Blume–Emery–Griffiths model on the square-kagome lattice, with J₁, J₂, J₃, K₁ and D

The infinite square-kagome lattice has sites (−1,−1), (1,−1), (−1,1), (1,1) of type A and (3,0), (0,3) of type B, repeated with periods (6,0) and (0,6), with metric R² = x² + y². Each site has a spin S = 0 or ±1, and H = Σ J SᵢSⱼ + Σ K Sᵢ²Sⱼ² + Σ D Sᵢ², counting each pair once, with couplings labelled by symmetry class.

class | R² | example | pairs per site
1 | 4 | (−1,1) to (1,1), A–A | 2/3
2 | 5 | (1,1) to (3,0), A–B | 4/3
3 | 8 | (−1,−1) to (1,1), A–A | 1/3

Bound the ground-state energy per site, E₀, for (J₁, J₂, J₃, K₁, D) = (2, −1, 1, 2, 1), (3, −2, 2, −1, 1), (8, −1, 3, 2, −1) and (−6, −1, 2, −2, 2).

With spatial averages Q = ⟨S²⟩, C = ⟨SᵢSⱼ⟩ and X = ⟨Sᵢ²Sⱼ²⟩, the energy per site is E = (2/3)J₁C₁ + (4/3)J₂C₂ + (1/3)J₃C₃ + (2/3)K₁X₁ + (2/3)DQ_A + (1/3)DQ_B. An inequality that holds in every state of a small cluster can be averaged over all the cluster's symmetry images. That makes it a linear constraint on these moments in any configuration, periodic or not. Below, a, b, c, … are the values on a cluster's sites, in order, and brackets give the classes of their pairs. Each step adds a constraint that the last optimum violates, and minimizes E again. The steps were picked from a wider search, with the final certificate known.

For (2, −1, 1, 2, 1), E = (2/3)Q_A + (1/3)Q_B + (4/3)C₁ − (4/3)C₂ + (1/3)C₃ + (4/3)X₁. Term by term, E ≥ −3 at the moments (Q_A, Q_B, C₁, C₂, C₃, X₁) = (0, 0, −1, 1, −1, 0).
On the pair a (−1,1), b (1,1) [types AA; in class 1], ab + a²b² ≥ 0 in all 3² states, so L₁ = C₁ + X₁ ≥ 0. It was −1 at the last optimum; now linear programming gives E ≥ −5/3 at (0, 0, −1, 1, −1, 1).
On (3,0), (1,1) [types BA; in class 2], b² − ab ≥ 0 in all 3² states, so L₂ = Q_A − C₂ ≥ 0. It was −1; now E ≥ −1 at (1, 0, −1, 1, −1, 1).
On the sites of L₂, a² − ab ≥ 0 in all 3² states, so L₃ = Q_B − C₂ ≥ 0. It was −1; now E ≥ −2/3 at (1, 1, −1, 1, −1, 1).
On the triangle a (1,−1), b (3,0), c (1,1) [types ABA; ac in class 1; ab, bc in 2], 2b² − 2ab + ac − 2bc + a²c² ≥ 0 in all 3³ states, so L₄ = 2Q_B + C₁ − 4C₂ + X₁ ≥ 0. It was −2; now E ≥ −1/3 at (0, 0, −1, 0, −1, 1).
On (−1,−1), (1,1) [types AA; in class 3], a² + b² + 2ab ≥ 0 in all 3² states, so L₅ = Q_A + C₃ ≥ 0. It was −1; now E ≥ −1/6 at (1/2, 1, −1, 1/2, −1/2, 1).
The certificate is E + 1/6 = (13/12)L₁ + (1/3)L₂ + (1/4)L₄ + (1/3)L₅ + (1/6)(1 − Q_B), in which no term is negative. From above, a search of periodic cells suggests S = −1 where x − y ≡ 2, 3, 4 mod 12; S = +1 for 8, 9, 10; otherwise S = 0 (12-site cell). Per cell SᵢSⱼ sums to 0 over 8, 8 over 16 and −2 over 4 pairs, and the moments are (1/2, 1, 0, 1/2, −1/2, 0), so E₀ = −1/6.
Relative to the ordering energy (a uniformly random configuration’s energy minus this one’s), 34/27 + 1/6 = 77/54, the gap went 199%, 105%, 58%, 35%, 12%, 0, and dropping one constraint reopens it to 76% (L₁), 12% (L₂), 35% (L₄) or 12% (L₅). The simpler choice of S = 0 everywhere has moments (0, 0, 0, 0, 0, 0), so the certificate's nonzero term is 1 − Q_B = 1, and it lies (1/6)·1 = 1/6 above the lower bound.

For (3, −2, 2, −1, 1), E = (2/3)Q_A + (1/3)Q_B + 2C₁ − (8/3)C₂ + (2/3)C₃ − (2/3)X₁. With L₁ to L₅, E ≥ −11/3 at (1/2, 1, −1, 1/2, −1/2, 1).
On the sites of L₁, a² + b² − 2a²b² ≥ 0 in all 3² states, so L₆ = Q_A − X₁ ≥ 0. It was −1/2, but (1, 1, −1, 1/2, −1, 1) still reaches −11/3.
On the sites of L₄, a² + c² − ab + ac − bc − a²c² ≥ 0 in all 3³ states, so L₇ = 2Q_A + C₁ − 2C₂ − X₁ ≥ 0. It was −1; now E ≥ −8/3 at (1, 0, −1, 0, −1, 1).
On (1,−1), (−1,1), (1,1) [types AAA; ac, bc in 1; ab in 3], a² + b² + 2c² + 2ab + 2ac + 2bc − a²c² − b²c² ≥ 0 in all 3³ states, so L₈ = 2Q_A + 2C₁ + C₃ − X₁ ≥ 0. It was −2; now E ≥ −31/15 at (1, 1, −1/5, 3/5, −1, 3/5).
On the sites of L₁, −a² − b² + a²b² ≥ −1 in all 3² states, so L₉ = 1 − 2Q_A + X₁ ≥ 0. It was −2/5; now E ≥ −11/6 at (1, 1/2, 0, 1/2, −1, 1).
The certificate is E + 11/6 = (1/3)L₃ + (7/6)L₇ + (5/12)L₈ + (11/12)L₉ + (2/3)(1 − Q_A) + (1/4)(1 + C₃). Take S = 0 at (0,−3), (0,3); S = −1 at (1,−1), (3,0), (1,1), (5,1), (−1,5); otherwise S = +1, with periods (6,6), (6,−6) (12-site cell). Per cell SᵢSⱼ sums to 0 over 8, 8 over 16 and −4 over 4 pairs, which matches the optimum, so E₀ = −11/6.
Relative to the ordering energy, 10/27 + 11/6 = 119/54, the gap went 83%, 83%, 38%, 11%, 0, and dropping one constraint reopens it to 23% (L₇), 38% (L₈) or 11% (L₉). Dropping just L₃ costs nothing. For general couplings the multipliers are D/3 on L₃, (−4J₂ − D)/6 on L₇, (4J₁ + 4J₂ + D)/12 on L₈, (4J₁ − 4J₂ + 8K₁ − D)/12 on L₉, (−4K₁ − 2D)/3 on (1 − Q_A) and (4J₃ − 4J₁ − 4J₂ − D)/12 on (1 + C₃). Varying D alone, the proof holds for 0 ≤ D ≤ 2.

For (8, −1, 3, 2, −1), E = −(2/3)Q_A − (1/3)Q_B + (16/3)C₁ − (4/3)C₂ + C₃ + (4/3)X₁. With L₁ to L₉, E ≥ −4 at (1, 1, −1, 0, 1, 1).
The certificate is E + 4 = (8/3)L₁ + (2/3)L₇ + L₈ + (1/3)L₉ + (10/3)(1 − Q_A) + (1/3)(1 − Q_B). Take S = −1 where 2x + y ≡ 3 mod 6; otherwise S = +1 (6-site cell). Per cell SᵢSⱼ sums to −4 over 4, 0 over 8 and 2 over 2 pairs, which matches the optimum, so E₀ = −4.
Relative to the ordering energy, −2/27 + 4 = 106/27, dropping one constraint reopens the gap to 25% (L₁), 17% (L₇), 51% (L₈) or 4.2% (L₉). In this structure (0,3) and (3,0) and their periodic copies can each change at no cost, and no two share a term, so the residual entropy is at least (1/3) ln 2 per site.

For (−6, −1, 2, −2, 2), E = (4/3)Q_A + (2/3)Q_B − 4C₁ − (4/3)C₂ + (2/3)C₃ − (4/3)X₁. With L₁ to L₉, E ≥ −16/3 at (1, 1, 1, 1, −1, 1).
On the sites of L₈, the integer N = 2c−a−b has ⟨N⟩ = 0 and ⟨N²⟩ = 6Q_A − 8C₁ + 2C₃, so N(N−1) ≥ 0 gives L₁₀ = 3Q_A − 4C₁ + C₃ ≥ 0. It was −2; now E ≥ −4 at (1, 1, 1, 1, 1, 1).
The certificate is E + 4 = (2/3)L₃ + (2/3)L₁₀ + (2/3)(1 − Q_A) + (4/3)(1 − C₁) + (2/3)(1 − C₂) + (4/3)(1 − X₁). Take S = +1 everywhere. Per cell SᵢSⱼ sums to 4 over 4, 8 over 8 and 2 over 2 pairs, which matches the optimum, so E₀ = −4.
Relative to the ordering energy, 20/27 + 4 = 128/27, the gap went 28%, 0, and dropping one constraint reopens it to 28% (L₁₀). Dropping just L₃ costs nothing. As C₃ = 1 + L₁₀ + 3(1 − Q_A) − 4(1 − C₁), and C₃ ≤ 1 always, any configuration within ε of E₀ has 1 − 3ε ≤ C₃ ≤ 1.

The searches whose results were kept took 0.04 s, with candidate clusters and inequalities already listed.